Casimir bounds for a Heisenberg magnet on an open chain of nine sites

Site i has spin sᵢ and spin vector Sᵢ (ħ = 1). Enclose the lowest eigenvalue E₀ of
  (a) H = S₁·S₂ + 2S₂·S₃ + 2S₃·S₄ + S₄·S₅ + S₅·S₆ + 2S₆·S₇ + 2S₇·S₈ + S₈·S₉, with all spins 1/2
  (b) H = 3S₁·S₂ + 2S₂·S₃ + S₃·S₄ + 3S₄·S₅ + 3S₅·S₆ + S₆·S₇ + 2S₇·S₈ + 3S₈·S₉, with spin 1 on sites 1, 2, 8 and 9; 1/2 on sites 3, 4, 5, 6 and 7
  (c) H = S₁·S₂ + 2S₂·S₃ + 2S₃·S₄ + 2S₄·S₅ + 2S₅·S₆ + 2S₆·S₇ + 2S₇·S₈ + S₈·S₉, with all spins 1/2

Bounds are rounded outwards (lower ones down, upper ones up). Percentages come from the rounded numbers as printed.

(a) Giving each term its own lowest eigenvalue, E₀ ≥ −9. Larger blocks can do better, and the addition of angular momenta solves some of them.

If the spins of two groups of sites add up to p ≥ q, the scalar product of their spin vectors is at least −q(p + 1). Allowing stars (a site with some of its neighbours), write H as the sum of the left sides in
  S₂·(S₁ + S₃) ≥ −(1/2)·2 = −1
  S₃·(S₂ + S₄) ≥ −1
  S₄·(S₃ + S₅) ≥ −1
  S₆·(S₅ + S₇) ≥ −1
  S₇·(S₆ + S₈) ≥ −1
  S₈·(S₇ + S₉) ≥ −1
The shared terms add up: 1 + 1 = 2 for S₂·S₃, S₃·S₄, S₆·S₇, S₇·S₈. So E₀ ≥ −6.

For an upper bound, take 2a + 2b + 2c − d, where a = (1,2)(3,4)(5,6)(7,8), b = (1,2)(3,4)(6,7)(8,9), c = (2,3)(4,5)(6,7)(8,9), d = (1,4)(2,3)(5,6)(7,8) are products of singlets (↑↓ − ↓↑)/√2, with the free spin up. Between two of them, Sᵢ·Sⱼ is −3/4 or 3/4 times the overlap if their bonds link i to j in an odd or even number of steps, and otherwise 0. So
  ⟨a|H|a⟩ = (3/4)(−1 − 2 − 1 − 2) = −9/2
  ⟨a|b⟩ = 1/4, ⟨a|H|b⟩ = (3/16)(−1 − 2 − 1 − 2 − 2 − 1) = −27/16
  ⟨a|c⟩ = 1/16, ⟨a|H|c⟩ = (3/64)(−1 − 2 − 2 − 1 − 1 − 2 − 2 − 1) = −9/16
  ⟨a|d⟩ = −1/2, ⟨a|H|d⟩ = (−3/8)(−1 − 2 − 2 − 1 − 2) = 3
  ⟨b|H|b⟩ = (3/4)(−1 − 2 − 2 − 1) = −9/2
  ⟨b|c⟩ = 1/4, ⟨b|H|c⟩ = (3/16)(−1 − 2 − 2 − 1 − 2 − 1) = −27/16
  ⟨b|d⟩ = −1/8, ⟨b|H|d⟩ = (−3/32)(−1 − 2 − 2 − 1 − 2 − 2 − 1) = 33/32
  ⟨c|H|c⟩ = (3/4)(−2 − 1 − 2 − 1) = −9/2
  ⟨c|d⟩ = −1/8, ⟨c|H|d⟩ = (−3/32)(−2 − 1 − 1 − 2 − 2 − 1) = 27/32
  ⟨d|H|d⟩ = (3/4)(−2 − 1 − 2) = −15/4
and ⟨H⟩ = [4·(−9/2) + 8·(−27/16) + 8·(−9/16) − 4·3 + 4·(−9/2) + 8·(−27/16) − 4·(33/32) + 4·(−9/2) − 4·(27/32) − 15/4]/[4 + 8·(1/4) + 8·(1/16) − 4·(−1/2) + 4 + 8·(1/4) − 4·(−1/8) + 4 − 4·(−1/8) + 1] = −435/82 ≤ −5.3048.

Hence −6 ≤ E₀ ≤ −5.3048, a gap of 13% of the trial energy's depth below the spectrum's mean (at 0). Numerically (uncertified) E₀ ≈ −5.5365, so the lower bound has 67% of the slack.

(b) Term by term, E₀ ≥ −22.

Allowing stars, write H as the sum of the left sides in
  S₁·S₂ ≥ −1·2 = −2
  S₈·S₉ ≥ −2
  2S₂·(S₁ + S₃) ≥ −2·1·(5/2) = −5
  S₄·(S₃ + S₅) ≥ −1
  2S₅·(S₄ + S₆) ≥ −2·(1/2)·2 = −2
  S₆·(S₅ + S₇) ≥ −1
  2S₈·(S₇ + S₉) ≥ −5
Here 1 + 2 = 3 for S₁·S₂, S₈·S₉, S₄·S₅; 2 + 1 = 3 for S₅·S₆. So E₀ ≥ −18.

For an upper bound, take the state with
  S₂ and S₁ + S₃ (spin 3/2) coupled to spin 1/2 up, with scalar product −5/2 and ⟨S₁ᶻ⟩ = 5/9, ⟨S₂ᶻ⟩ = −1/3, ⟨S₃ᶻ⟩ = 5/18
  S₅ and S₄ + S₆ (spin 1) coupled to spin 1/2 down, with scalar product −1 and ⟨S₄ᶻ⟩ = ⟨S₆ᶻ⟩ = −1/3, ⟨S₅ᶻ⟩ = 1/6
  S₇ + S₉ (spin 3/2) and S₈ coupled to spin 1/2 up, with scalar product −5/2 and ⟨S₇ᶻ⟩ = 5/18, ⟨S₈ᶻ⟩ = −1/3, ⟨S₉ᶻ⟩ = 5/9
In a group of sites at its largest spin p, Sᵢ acts as sᵢ/p times the group's spin, and an inner bond gives sᵢsⱼ. The moments follow from a rule: if spins p and q are coupled to total spin S with Sᶻ = S, the first has the mean z component [S(S+1) + p(p+1) − q(q+1)]/(2S + 2). A bond between separate factors of the state gives ⟨Sᵢᶻ⟩⟨Sⱼᶻ⟩. This gives ⟨H⟩ = 3·(−5/3) + 2·(−5/6) + (5/18)·(−1/3) + 3·(−1/2) + 3·(−1/2) + (−1/3)·(5/18) + 2·(−5/6) + 3·(−5/3) = −446/27 ≤ −16.5185.

Hence −18 ≤ E₀ ≤ −16.5185, a gap of 9.0% of the trial energy's depth below the spectrum's mean (at 0). Numerically E₀ ≈ −17.0422, so the lower bound has 65% of the slack.

(c) Term by term, E₀ ≥ −21/2.

Allowing stars, write H as the sum of the left sides in
  S₂·(S₁ + S₃) ≥ −1
  S₃·(S₂ + S₄) ≥ −1
  S₄·(S₃ + S₅) ≥ −1
  S₅·(S₄ + S₆) ≥ −1
  S₆·(S₅ + S₇) ≥ −1
  S₇·(S₆ + S₈) ≥ −1
  S₈·(S₇ + S₉) ≥ −1
Here 1 + 1 = 2 for S₂·S₃, S₃·S₄, S₄·S₅, S₅·S₆, S₆·S₇, S₇·S₈. So E₀ ≥ −7.

For an upper bound, take 4a + 2b + 3c + 2d, where a = (1,2)(3,4)(5,6)(7,8), b = (1,6)(2,3)(4,5)(7,8), c = (2,3)(4,5)(6,7)(8,9), d = (1,2)(3,4)(6,7)(8,9). Between two of them, Sᵢ·Sⱼ is −3/4 or 3/4 times the overlap if their bonds link i to j in an odd or even number of steps, and otherwise 0. So
  ⟨a|H|a⟩ = (3/4)(−1 − 2 − 2 − 2) = −21/4
  ⟨a|b⟩ = 1/4, ⟨a|H|b⟩ = (3/16)(−1 − 2 − 2 − 2 − 2 − 2) = −33/16
  ⟨a|c⟩ = 1/16, ⟨a|H|c⟩ = (3/64)(−1 − 2 − 2 − 2 − 2 − 2 − 2 − 1) = −21/32
  ⟨a|d⟩ = 1/4, ⟨a|H|d⟩ = (3/16)(−1 − 2 − 2 − 2 − 2 − 1) = −15/8
  ⟨b|H|b⟩ = (3/4)(−2 − 2 − 2) = −9/2
  ⟨b|c⟩ = 1/4, ⟨b|H|c⟩ = (3/16)(−2 − 2 − 2 − 2 − 1) = −27/16
  ⟨b|d⟩ = 1/16, ⟨b|H|d⟩ = (3/64)(−1 − 2 − 2 − 2 − 2 − 2 − 2 − 1) = −21/32
  ⟨c|H|c⟩ = (3/4)(−2 − 2 − 2 − 1) = −21/4
  ⟨c|d⟩ = 1/4, ⟨c|H|d⟩ = (3/16)(−1 − 2 − 2 − 2 − 2 − 1) = −15/8
  ⟨d|H|d⟩ = (3/4)(−1 − 2 − 2 − 1) = −9/2
and ⟨H⟩ = [16·(−21/4) + 16·(−33/16) + 24·(−21/32) + 16·(−15/8) + 4·(−9/2) + 12·(−27/16) + 8·(−21/32) + 9·(−21/4) + 12·(−15/8) + 4·(−9/2)]/[16 + 16·(1/4) + 24·(1/16) + 16·(1/4) + 4 + 12·(1/4) + 8·(1/16) + 9 + 12·(1/4) + 4] = −6.

Hence −7 ≤ E₀ ≤ −6, a gap of 17% of the trial energy's depth below the spectrum's mean (at 0). Numerically E₀ ≈ −6.3592, so the lower bound has 64% of the slack.